A one-dimensional cluster A₂B₂ with contact forces

The real line holds two bosons A of mass 5 and two bosons B of mass 9. H = Σpᵢ²/2mᵢ + Σgᵢⱼδ(xᵢ − xⱼ) over six pairs (ħ = 1), where g(AA) = 1, g(AB) = −2 and g(BB) = −1. Is A₂B₂ stable, and where is the bottom E of its spectrum?

Decimal bounds, including those on the margin of stability, are rounded outwards (lower ones down, upper ones up). Percentages come from the printed bounds.

A pair of reduced mass μ has the cusp exp(−κ|x|), with κ = −μg: κ(AA) = −1 × 5/2 = −5/2, κ(AB) = 2 × 45/14 = 45/7 and κ(BB) = 1 × 9/2 = 9/2. So AB is bound at −½ × 45/7 × 2 = −45/7 and B₂ is bound at −½ × 9/2 × 1 = −9/4.

Hall–Post: the internal kinetic energy is the sum of the pairs' relative ones with weights (mᵢ + mⱼ)/28, and each weight divides that pair's energy. Dropping the AA repulsion leaves E ≥ −4 × (45/7)/(1/2) − (9/4)/(9/14) = −769/14 ≥ −54.9286.

Barta: E is at least the least Hψ/ψ of any positive ψ. The product ψ of the six cusps cancels every δ, and decays in each gap at the rate a = Σκ of the pairs spanning it. With vᵢ = −∂ᵢ ln ψ/mᵢ, the four orderings up to reflection have
ordering | a | v | Hψ/ψ = −Σ½mv² | probability
AABB | 145/14, 180/7, 243/14 | −29/14, −43/14, 13/14, 27/14 | −4205/392 − 9245/392 − 1521/392 − 6561/392 = −769/14 | 0.2129
ABAB | 145/14, 104/7, 243/14 | −29/14, −1/2, −1/2, 27/14 | −4205/392 − 9/8 − 5/8 − 6561/392 = −409/14 | 0.3685
ABBA | 145/14, 104/7, 145/14 | −29/14, −1/2, 1/2, 29/14 | −4205/392 − 9/8 − 9/8 − 4205/392 = −2323/98 | 0.3087
BAAB | 243/14, 104/7, 243/14 | −27/14, 1/2, −1/2, 27/14 | −6561/392 − 5/8 − 5/8 − 6561/392 = −3403/98 | 0.1099
The least value, in AABB, proves E ≥ −769/14 ≥ −54.9286. The probabilities go as 1/Πa, halved for ABBA and BAAB with no separate mirror image, and averaging with their unrounded values gives E ≤ −33.5929.

The v need not be a gradient. Squaring ∂ᵢ + mᵢvᵢ proves E ≥ −max Σ½mv² whenever the separation speeds of two neighbours, before and after their exchange, add up to at least −2g: −2 for AA, 4 for AB and 2 for BB. The optimum rounds to this, with v reversed and negated in mirror images.
ordering | v | Σ½mv²
AABB | −1.51, −2.51, 0.62, 1.62 | 34.9901
ABAB | −2.34, −0.78, 0.09, 2.03 | 34.9911
ABBA | −2.56, −0.5, 0.5, 2.56 | 35.018
BAAB | −1.94, 0.5, −0.5, 1.94 | 35.1224
In ABAB, for instance, AB has 1.56 + 2.44 = 4 with BAAB, BA has 0.87 + 3.13 = 4 with AABB and AB has 1.94 + 2.06 = 4 with ABBA. Hence E ≥ −35.1224.

For an upper bound, let the rate in a gap depend freely on the two groups that it separates: a = 11.2 for A–AB₂, 17.2 for B–A₂B, 23.5 for A₂–B₂ and 16.5 for AB–AB.
ordering | probability, rounded to sum to 1 | v | Σ½mv² | contacts Σga
AABB | 0.2511 | −2.24, −2.46, 0.7, 86/45 | 46.31 | 11.2 − 47 − 17.2 = −53
ABAB | 0.3577 | −2.24, −53/90, −0.14, 86/45 | 30.59 | −22.4 − 33 − 34.4 = −89.8
ABBA | 0.2747 | −2.24, −53/90, 53/90, 2.24 | 28.21 | −22.4 − 16.5 − 22.4 = −61.3
BAAB | 0.1165 | −86/45, 0.14, −0.14, 86/45 | 32.97 | −34.4 + 16.5 − 34.4 = −52.3
The unrounded entries give E ≤ −34.2000, and sums of 3, 8 and 24 such functions, with identical particles told apart and then symmetrized, give −34.3445, −34.4760 and −34.5162 (1.6 s).

Against E ≤ −34.5162, relative gaps are 59% for Hall–Post, 59% for Barta and 1.4% for the unrounded v, whose bound is −35.0120 (10 ms). Dropping the AA repulsion lowers that to −39.871. Uncertified, the optimum's multipliers (and the trial state) give probability 0.336 (0.360) to ABAB, 0.312 (0.275) to AABB and 0.240 (0.256) to ABBA, the trial state's three likeliest orderings, while ⟨δ⟩ is 4.04 (4.50) for AA, 8.17 (8.10) for AB and 8.69 (8.81) for BB.

The same bound on the fragments gives thresholds of at least −19.9777 for A + AB₂, −90/7 for AB + AB, at least −10.9290 for B + A₂B and −9/4 for A₂ + B₂. So A₂B₂ is stable, by at least 14.5385, or about 42% of |E|.